A two-dimensional donor in a disc with a magnetic field and a flux line: hypervirial bounds

In effective atomic units, H = ½(−i∇ + A)² − 1/r acts in the 2D continuum region r < 0.5, with ψ = 0 at r = 0.5. The vector potential A_φ = 8r + (1/3)/r describes a uniform field B = 16 and a line of 1/3 flux quanta at the centre. States go as e^(imφ). The wave function is regular at r = 0. Use moments of the density to locate E, the lowest level with m = 0, and its force on the wall at r = R = 0.5, meaning −∂E/∂R at fixed potential. Levels are counted within that sector.

Bounds, including intermediate ones, are rounded outwards (lower ones down, upper ones up), and the e at which the search starts is rounded down. Gaps come from the printed numbers.

Here ½(m/r + A_φ)² = (1/18)/r² + 8/3 + 32r², so the kinetic energy has angular momentum 1/3. With r = ½x and e = ½E, u = √r × (radial function) obeys −u″ + Qu = eu, where Q = −(5/36)/x² − 1/x + 4/3 + 4x². Let ∫u² dx = 1 and w = u′(1)². For g(0) = 0, the commutator with g∂ + ∂g gives ⟨Dg⟩ = g(1)w, where Dg = ½g‴ + 2(e − Q)g′ − Q′g. So
  g = x: w = 2e + ⟨1/x⟩ − 8/3 − 16⟨x²⟩
  g = x²: w = 4e⟨x⟩ + (5/18)⟨1/x⟩ + 3 − (16/3)⟨x⟩ − 24⟨x³⟩
  g = x³: w = 6e⟨x²⟩ + 32/9 + 5⟨x⟩ − 8⟨x²⟩ − 32⟨x⁴⟩
  g = x⁴: w = 8e⟨x³⟩ + (77/6)⟨x⟩ + 7⟨x²⟩ − (32/3)⟨x³⟩ − 40⟨x⁵⟩
  g = x⁵: w = 10e⟨x⁴⟩ + (280/9)⟨x²⟩ + 9⟨x³⟩ − (40/3)⟨x⁴⟩ − 48⟨x⁶⟩
  g = x⁶: w = 12e⟨x⁵⟩ + (1105/18)⟨x³⟩ + 11⟨x⁴⟩ − 16⟨x⁵⟩ − 56⟨x⁷⟩
  g = x⁷: w = 14e⟨x⁶⟩ + (320/3)⟨x⁴⟩ + 13⟨x⁵⟩ − (56/3)⟨x⁶⟩ − 64⟨x⁸⟩
  g = x⁸: w = 16e⟨x⁷⟩ + (3059/18)⟨x⁵⟩ + 15⟨x⁶⟩ − (64/3)⟨x⁷⟩ − 72⟨x⁹⟩
If Dg > 0 inside and g(1) ≤ 0, the two sides have opposite signs, so no level has that e. Dg is linear in e, so checking two energies excludes all between. The windows below are placed knowing the levels, from local-energy bounds.

The terms 8/3 + 32r² are at least 8/3. Removing the wall at r = 0.5 lowers every level, to the Coulomb level n = 1/3 + 1/2 = 5/6, so E ≥ −1²/(2·(5/6)²) + 8/3 ≥ 1.946. The search therefore starts at e = 0.

g = 3x − 7x² + 5x³ − x⁴ has g(1) = 0 and
  x·Dg = e(6x − 28x² + 30x³ − 8x⁴) + 19/18 − (101/9)x + (99/2)x² − 95x³ + (536/3)x⁴ − 160x⁵ + 40x⁶.
At e = 0 that is 19/18 − (101/9)x + (99/2)x² − 95x³ + (536/3)x⁴ − 160x⁵ + 40x⁶, which stays above 0.23 on 0 < x < 1, coming closest near x = 0.17.
At e = 3 that is 19/18 + (61/9)x − (69/2)x² − 5x³ + (464/3)x⁴ − 160x⁵ + 40x⁶, which stays above 0.38 on 0 < x < 1, coming closest near x = 0.44.
This excludes 0 ≤ e ≤ 3.

g = 5x − 15x² + 2x³ + 24x⁴ − 23x⁵ + 7x⁶ has g(1) = 0 and
  x·Dg = e(10x − 60x² + 12x³ + 192x⁴ − 230x⁵ + 84x⁶) + 5/6 − (461/9)x + 398x² − (5792/9)x³ + (5881/18)x⁴ + (959/3)x⁵ − 1072x⁶ + 1104x⁷ − 392x⁸.
At e = 3 that is 5/6 − (191/9)x + 218x² − (5468/9)x³ + (16249/18)x⁴ − (1111/3)x⁵ − 820x⁶ + 1104x⁷ − 392x⁸, which stays above 0.22 on 0 < x < 1, coming closest near x = 0.06.
At e = 6 that is 5/6 + (79/9)x + 38x² − (5144/9)x³ + (26617/18)x⁴ − (3181/3)x⁵ − 568x⁶ + 1104x⁷ − 392x⁸, which stays above 0.065 on 0 < x < 1, coming closest near x = 0.41.
This excludes 3 ≤ e ≤ 6.

g = −14x + 51x² + 88x³ − 296x⁴ − 290x⁵ + 1262x⁶ − 1128x⁷ + 327x⁸ has g(1) = 0 and
  x·Dg = e(−28x + 204x² + 528x³ − 2368x⁴ − 2900x⁵ + 15144x⁶ − 15792x⁷ + 5232x⁸) + 1/6 + (4529/9)x − (10892/3)x² − (104168/9)x³ + (691165/9)x⁴ − (316162/3)x⁵ + (195335/6)x⁶ + 39881x⁷ − 77648x⁸ + 72192x⁹ − 23544x¹⁰.
At e = 16 that is 1/6 + (497/9)x − (1100/3)x² − (28136/9)x³ + (350173/9)x⁴ − (455362/3)x⁵ + (1649159/6)x⁶ − 212791x⁷ + 6064x⁸ + 72192x⁹ − 23544x¹⁰, which stays above 0.12 on 0 < x < 1, coming closest near x = 0.20.
At e = 18 that is 1/6 − (7/9)x + (124/3)x² − (18632/9)x³ + (307549/9)x⁴ − (472762/3)x⁵ + (1830887/6)x⁶ − 244375x⁷ + 16528x⁸ + 72192x⁹ − 23544x¹⁰, which stays above 0.13 on 0 < x < 1, coming closest near x = 0.05.
This excludes 16 ≤ e ≤ 18.

Local-energy bounds show that the lowest level is the only one between e = 6 and 16, with the next Δ ≈ 27.6 higher. For each degree of g, linear programs extend chains of excluded windows inwards from those two values until the steps become small, each aimed part of the way to the known level and checked exactly. On what is left, any g with g(1) = 1 puts w between the extremes of Dg.
degree | new windows | e ≥ | e ≤ | gap/Δ | w ≥ | w ≤ | seconds
4 | 0 | 6 | 16 | 0.36 | 8 | 35 | 0.06
6 | 7 | 7.6 | 16.0 | 0.30 | 11 | 33 | 0.2
8 | 18 | 7.919 | 7.997 | 0.0028 | 12.30 | 12.50 | 0.3
10 | 13 | 7.9688 | 7.9749 | 2.2e-4 | 12.413 | 12.427 | 0.3
12 | 12 | 7.97096 | 7.97126 | 1.1e-5 | 12.41839 | 12.41901 | 0.4
The best of these give 15.94192 ≤ E ≤ 15.94252, and the force w/(2R³) = w/0.25 lies between 49.6735 and 49.6761.

The eigenfunction has e ≈ 7.97, ⟨1/x⟩ ≈ 2.922, ⟨x⟩ ≈ 0.4490 and ⟨x²⟩ ≈ 0.2362 (uncertified), so the first relation reads w ≈ 15.94 + 2.92 − 2.67 − 3.78 ≈ 12.4.